Order of two Bloch levels at X in a tetragonal lattice with space group P4/mmm

A particle in the infinite continuum has H = −∇² + V, with

V = 0.1 C₁ − 0.05 C₂
C₁ = cos z
C₂ = cos x cos z + cos y cos z

The coordinates are the phases bᵢ·r of the cell's reciprocal basis, so ∇² = ∂x² + ∂y² + 0.75∂z², with energies in units of ħ²b₁²/2m. Reciprocal vectors G = (h, j, l) have integer entries, and |G|² = h² + j² + 0.75l².

At Bloch vector k = (1/2, 0, 0), sector A is even under (x, y, z) → (−x, y, z), (x, −y, −z) and (x, y, −z). Sector B is even under (x, y, −z), and odd under (−x, y, z) and (−x, −y, −z). Bound their lowest levels, E_A and E_B, and Δ = E_B − E_A.

Bounds are rounded outwards (lower ones down, upper ones up). Percentages, and bounds on Δ for this V, come from the printed numbers.

Term by term, V ≥ v = −(0.1×1 + 0.05×2) = −0.2.

Sector A has symmetrized waves of kinetic energy 0.25, 1, 1.25, …, of which nine are needed.

function | kinetic energy t | mean square
f₁ = cos(x/2) | 0.25 | 1/2
f₂ = cos(x/2) cos z | 1 | 1/4
f₃ = cos(x/2) cos y | 1.25 | 1/4
f₄ = cos(x/2) cos y cos z | 2 | 1/8
f₅ = cos(3x/2) | 2.25 | 1/2
f₆ = cos(3x/2) cos z | 3 | 1/4
f₇ = cos(x/2) cos 2z | 3.25 | 1/4
f₈ = cos(x/2) cos y cos 2z | 4.25 | 1/8
f₉ = cos(3x/2) cos 2z | 5.25 | 1/4

C₁f₁ = f₂
C₂f₁ = (1/2) f₂ + f₄ + (1/2) f₆
Vf₁ = 0.075 f₂ − 0.05 f₄ − 0.025 f₆
C₁f₂ = (1/2) f₁ + (1/2) f₇
C₂f₂ = (1/4) f₁ + (1/2) f₃ + (1/4) f₅ + (1/4) f₇ + (1/2) f₈ + (1/4) f₉
Vf₂ = 0.0375 f₁ − 0.025 f₃ − 0.0125 f₅ + 0.0375 f₇ − 0.025 f₈ − 0.0125 f₉

So f₁ has energy θ = 0.25, and squared couplings (after normalization) w₂ = 0.075²/2 = 0.0028125, w₄ = 0.05²/4 = 0.000625 and w₆ = 0.025²/2 = 0.0003125. Orthogonal to f₁ and f₂, H ≥ t + v ≥ 1.25 − 0.2 = 1.05. So E = 0.2457 is a lower bound if the Schur complement of H − E on f₁ and f₂ is nonnegative. Each other function lowers that by at most the product of its couplings over t + v − E, which leaves 1/2 × [[a, b], [b, c]], with
a = 0.0043 − 0.000625/1.5543 − 0.0003125/2.5543 ≥ 0.00377
c = 0.37715 − 0.0003125/0.8043 − (1/6400)/1.8043 − (9/12800)/2.8043 − (1/6400)/3.8043 − (1/12800)/4.8043 ≥ 0.37636
b = 0.0375
As a > 0 and ac ≥ b², E_A ≥ 0.2457. From above, f₁ + u f₂ has energy (0.25 + 0.075 u + 0.5 u²)/(1 + 0.5 u²), and u = −0.1 gives E_A ≤ 0.2463.

Sector B starts at t = 0.25, 1, 1.25, …, of which nine are needed.

function | t | mean square
g₁ = sin(x/2) | 0.25 | 1/2
g₂ = sin(x/2) cos z | 1 | 1/4
g₃ = sin(x/2) cos y | 1.25 | 1/4
g₄ = sin(x/2) cos y cos z | 2 | 1/8
g₅ = sin(3x/2) | 2.25 | 1/2
g₆ = sin(3x/2) cos z | 3 | 1/4
g₇ = sin(x/2) cos 2z | 3.25 | 1/4
g₈ = sin(x/2) cos y cos 2z | 4.25 | 1/8
g₉ = sin(3x/2) cos 2z | 5.25 | 1/4

C₁g₁ = g₂
C₂g₁ = −(1/2) g₂ + g₄ + (1/2) g₆
Vg₁ = 0.125 g₂ − 0.05 g₄ − 0.025 g₆
C₁g₂ = (1/2) g₁ + (1/2) g₇
C₂g₂ = −(1/4) g₁ + (1/2) g₃ + (1/4) g₅ − (1/4) g₇ + (1/2) g₈ + (1/4) g₉
Vg₂ = 0.0625 g₁ − 0.025 g₃ − 0.0125 g₅ + 0.0625 g₇ − 0.025 g₈ − 0.0125 g₉

Here θ = 0.25, and w₂ = 0.125²/2 = 0.0078125, w₄ = 0.05²/4 = 0.000625 and w₆ = 0.025²/2 = 0.0003125. Keeping g₁ and g₂, with E = 0.2391 below 1.25 − 0.2:
a = 0.0109 − 0.000625/1.5609 − 0.0003125/2.5609 ≥ 0.01037
c = 0.38045 − 0.0003125/0.8109 − (1/6400)/1.8109 − (1/512)/2.8109 − (1/6400)/3.8109 − (1/12800)/4.8109 ≥ 0.37922
b = 0.0625
As a > 0 and ac ≥ b², E_B ≥ 0.2391. From above, g₁ + u g₂ has energy (0.25 + 0.125 u + 0.5 u²)/(1 + 0.5 u²), and u = −0.16 gives E_B ≤ 0.2398.

So far −0.0072 ≤ Δ ≤ −0.0059, which already puts B lower. Now let P project on a sector's n functions of least kinetic energy, listed above or not. Ritz's upper bound ignores the rest. Schur's lower bound keeps the couplings to them, but lowers V to −0.2 among them. Aronszajn's lowers W = V + 0.2 ≥ 0 to WP(PWP)⁻¹PW, and also bounds the second level, which Temple's inequality needs.

sector | n | Ritz (upper) | Schur | Aronszajn | Temple | (upper − best lower)/splitting | time
A | 1 | 0.2500 | 0.2444 | 0.2445 | 0.2434 | 84% | 3 ms
A | 3 | 0.24627 | 0.24573 | 0.24574 | 0.24500 | 8.1% | 3 ms
A | 8 | 0.2457905 | 0.2457892 | 0.2457892 | 0.2457840 | 0.020% | 5 ms
A | 19 | 0.24578932 | 0.24578930 | 0.24578930 | 0.24578926 | 0.00030% | 4 ms
B | 1 | 0.250 | 0.235 | 0.236 | 0.235 | 213% | 4 ms
B | 3 | 0.23972 | 0.23916 | 0.23918 | 0.23840 | 8.2% | 5 ms
B | 8 | 0.2392231 | 0.2392201 | 0.2392201 | 0.2392073 | 0.046% | 5 ms
B | 19 | 0.23922027 | 0.23922025 | 0.23922025 | 0.23922019 | 0.00030% | 6 ms

Hence −0.00656907 ≤ Δ ≤ −0.00656903, and B is lower. Among all the levels at this k (uncertified), E_A is band 2 and E_B is band 1.

First-order perturbation theory gives Δ = 0, missing the splitting. Second order gives 0.25 − 0.0028125/0.75 − 0.000625/1.75 − 0.0003125/2.75 ≈ 0.2457792 for A, which is provably too low, by about 0.15% of |Δ|. For B it gives 0.25 − 0.0078125/0.75 − 0.000625/1.75 − 0.0003125/2.75 ≈ 0.2391126, which is provably too low, by about 1.6% of |Δ|.

With λV in place of V, the two unrounded second-order sums predict Δ ≈ −0.006667 λ².

λ | predicted | certified Δ
−1 | −0.00667 | [−0.00657, −0.00656]
0.25 | −0.000417 | [−0.000417, −0.000416]
0.5 | −0.00167 | [−0.00167, −0.00166]
1 | −0.00667 | [−0.00657, −0.00656]
2 | −0.0267 | [−0.0253, −0.0252]
4 | −0.107 | [−0.0882, −0.0881]